Energy bounds for the spin-½ XXZ chain with bronze-mean bonds

An infinite chain has spins Sₙ of length ½ (ħ = 1). A bond of type A adds SˣₙSˣₙ₊₁ + SʸₙSʸₙ₊₁ + 2 SᶻₙSᶻₙ₊₁ to H, and one of type B adds −(SˣₙSˣₙ₊₁ + SʸₙSʸₙ₊₁) − 2 SᶻₙSᶻₙ₊₁. The letters are those of the infinite word that A → AAAB, B → A generates. Bound the ground-state energy per site, e.

Bounds are rounded outwards (lower ones down, upper ones up). Gaps come from the printed bounds.

The word begins AAABAAABAAABAAAABAAABAAA. The letter counts transform by [[3, 1], [1, 0]], with leading eigenvalue (3 + √13)/2, so A and B have frequencies (1 + √13)/6 and (5 − √13)/6. Counting longer words in the substituted ones gives theirs likewise. Share each term equally among the windows of three spins that hold it. H is the sum of the windows' operators, so e is at least the mean of their lowest levels.

bonds | frequency | operator | lowest level
AA | (−2 + √13)/3 | 0.5 (Sˣ₁Sˣ₂ + Sʸ₁Sʸ₂) + Sᶻ₁Sᶻ₂ + 0.5 (Sˣ₂Sˣ₃ + Sʸ₂Sʸ₃) + Sᶻ₂Sᶻ₃ | −(1 + √3)/4 ≈ −0.6830
AB | (5 − √13)/6 | 0.5 (Sˣ₁Sˣ₂ + Sʸ₁Sʸ₂) + Sᶻ₁Sᶻ₂ − 0.5 (Sˣ₂Sˣ₃ + Sʸ₂Sʸ₃) − Sᶻ₂Sᶻ₃ | −√6/4 ≈ −0.6124
BA | (5 − √13)/6 | −0.5 (Sˣ₁Sˣ₂ + Sʸ₁Sʸ₂) − Sᶻ₁Sᶻ₂ + 0.5 (Sˣ₂Sˣ₃ + Sʸ₂Sʸ₃) + Sᶻ₂Sᶻ₃ | −√6/4 ≈ −0.6124

So e ≥ −0.6502.

On four spins equal shares give −0.6658. Shares may depend on the word, if they still add up along the chain. These optimized and rounded ones do better:

bonds | frequency | operator | lowest level
AAA | (−3 + √13)/2 | 0.4 (Sˣ₁Sˣ₂ + Sʸ₁Sʸ₂) + 0.1 Sᶻ₁Sᶻ₂ + 0.2 (Sˣ₂Sˣ₃ + Sʸ₂Sʸ₃) + 1.8 Sᶻ₂Sᶻ₃ + 0.4 (Sˣ₃Sˣ₄ + Sʸ₃Sʸ₄) + 0.1 Sᶻ₃Sᶻ₄ | −0.68306
AAB | (5 − √13)/6 | 0.4 (Sˣ₁Sˣ₂ + Sʸ₁Sʸ₂) + 0.1 Sᶻ₁Sᶻ₂ + 0.3 (Sˣ₂Sˣ₃ + Sʸ₂Sʸ₃) + 2 Sᶻ₂Sᶻ₃ − 0.4 (Sˣ₃Sˣ₄ + Sʸ₃Sʸ₄) − 0.5 Sᶻ₃Sᶻ₄ | −0.74745
ABA | (5 − √13)/6 | 0.3 (Sˣ₁Sˣ₂ + Sʸ₁Sʸ₂) − 0.1 Sᶻ₁Sᶻ₂ − 0.2 (Sˣ₂Sˣ₃ + Sʸ₂Sʸ₃) − Sᶻ₂Sᶻ₃ + 0.3 (Sˣ₃Sˣ₄ + Sʸ₃Sʸ₄) − 0.1 Sᶻ₃Sᶻ₄ | −0.34389
BAA | (5 − √13)/6 | −0.4 (Sˣ₁Sˣ₂ + Sʸ₁Sʸ₂) − 0.5 Sᶻ₁Sᶻ₂ + 0.3 (Sˣ₂Sˣ₃ + Sʸ₂Sʸ₃) + 2 Sᶻ₂Sᶻ₃ + 0.4 (Sˣ₃Sˣ₄ + Sʸ₃Sʸ₄) + 0.1 Sᶻ₃Sᶻ₄ | −0.74745

So e ≥ −0.6342.

On five spins equal shares give −0.6288. These optimized and rounded ones do better:

bonds | frequency | operator | lowest level
AAAA | (−7 + 2√13)/3 | 0.2 (Sˣ₁Sˣ₂ + Sʸ₁Sʸ₂) + 0.24 Sᶻ₁Sᶻ₂ + 0.3 (Sˣ₂Sˣ₃ + Sʸ₂Sʸ₃) + 0.76 Sᶻ₂Sᶻ₃ + 0.3 (Sˣ₃Sˣ₄ + Sʸ₃Sʸ₄) + 0.76 Sᶻ₃Sᶻ₄ + 0.2 (Sˣ₄Sˣ₅ + Sʸ₄Sʸ₅) + 0.24 Sᶻ₄Sᶻ₅ | −0.6428
AAAB | (5 − √13)/6 | 0.2 (Sˣ₁Sˣ₂ + Sʸ₁Sʸ₂) + 0.24 Sᶻ₁Sᶻ₂ + 0.38 (Sˣ₂Sˣ₃ + Sʸ₂Sʸ₃) + 0.78 Sᶻ₂Sᶻ₃ + 0.44 (Sˣ₃Sˣ₄ + Sʸ₃Sʸ₄) + 1.28 Sᶻ₃Sᶻ₄ − 0.32 (Sˣ₄Sˣ₅ + Sʸ₄Sʸ₅) − 0.48 Sᶻ₄Sᶻ₅ | −0.8406
AABA | (5 − √13)/6 | 0.12 (Sˣ₁Sˣ₂ + Sʸ₁Sʸ₂) + 0.22 Sᶻ₁Sᶻ₂ + 0.24 (Sˣ₂Sˣ₃ + Sʸ₂Sʸ₃) + 0.52 Sᶻ₂Sᶻ₃ − 0.18 (Sˣ₃Sˣ₄ + Sʸ₃Sʸ₄) − 0.52 Sᶻ₃Sᶻ₄ + 0.12 (Sˣ₄Sˣ₅ + Sʸ₄Sʸ₅) − 0.04 Sᶻ₄Sᶻ₅ | −0.3752
ABAA | (5 − √13)/6 | 0.12 (Sˣ₁Sˣ₂ + Sʸ₁Sʸ₂) − 0.04 Sᶻ₁Sᶻ₂ − 0.18 (Sˣ₂Sˣ₃ + Sʸ₂Sʸ₃) − 0.52 Sᶻ₂Sᶻ₃ + 0.24 (Sˣ₃Sˣ₄ + Sʸ₃Sʸ₄) + 0.52 Sᶻ₃Sᶻ₄ + 0.12 (Sˣ₄Sˣ₅ + Sʸ₄Sʸ₅) + 0.22 Sᶻ₄Sᶻ₅ | −0.3752
BAAA | (5 − √13)/6 | −0.32 (Sˣ₁Sˣ₂ + Sʸ₁Sʸ₂) − 0.48 Sᶻ₁Sᶻ₂ + 0.44 (Sˣ₂Sˣ₃ + Sʸ₂Sʸ₃) + 1.28 Sᶻ₂Sᶻ₃ + 0.38 (Sˣ₃Sˣ₄ + Sʸ₃Sʸ₄) + 0.78 Sᶻ₃Sᶻ₄ + 0.2 (Sˣ₄Sˣ₅ + Sʸ₄Sʸ₅) + 0.24 Sᶻ₄Sᶻ₅ | −0.8406

So e ≥ −0.6104.

From above, cut the chain into blocks in symmetrized ground states, so that cut bonds average to zero. For example, open blocks have ground energies −1.000 for A, −0.500 for B, −2.186 for AAA, −1.804 for AAB and −2.137 for ABA. Optimized cuts give e ≤ −0.464 for blocks of up to 2 spins, −0.521 for 4, −0.543 for 6, −0.554 for 8, −0.562 for 10, −0.566 for 12 and −0.571 for 14. With up to six, the main blocks are ABAAA (29% of the spins), AAABA (29%) and AAAA (21%). After 6 substitutions A and B become blocks of 1549 and 469 spins that tile the chain with the frequencies of A and B. On them, matrix-product states of bond dimension 16 have energies of at most −918.30 and −277.90, so the mean energy over the mean length gives e ≤ −0.5928.

In the optimized lower bounds below, each window may pass to the next any operator on their common spins, which can beat the shares printed above. A gap is the distance to −0.5928, as a fraction of |e| ≈ 0.5928.

spins | words | equal shares | gap | optimized | gap | time
3 | 3 | −0.6502 | 9.7% | −0.6502 | 9.7% | 0.1 s
4 | 4 | −0.6658 | 12% | −0.632 | 6.6% | 0.3 s
5 | 5 | −0.6288 | 6.1% | −0.610 | 2.9% | 0.5 s
6 | 6 | −0.634 | 7.0% | −0.606 | 2.2% | 1 s
7 | 7 | −0.619 | 4.4% | −0.5992 | 1.1% | 9 s

Hence −0.5992 ≤ e ≤ −0.5928. The lower bound comes from the optimized windows of seven spins in this table, by a separate certificate that is not printed.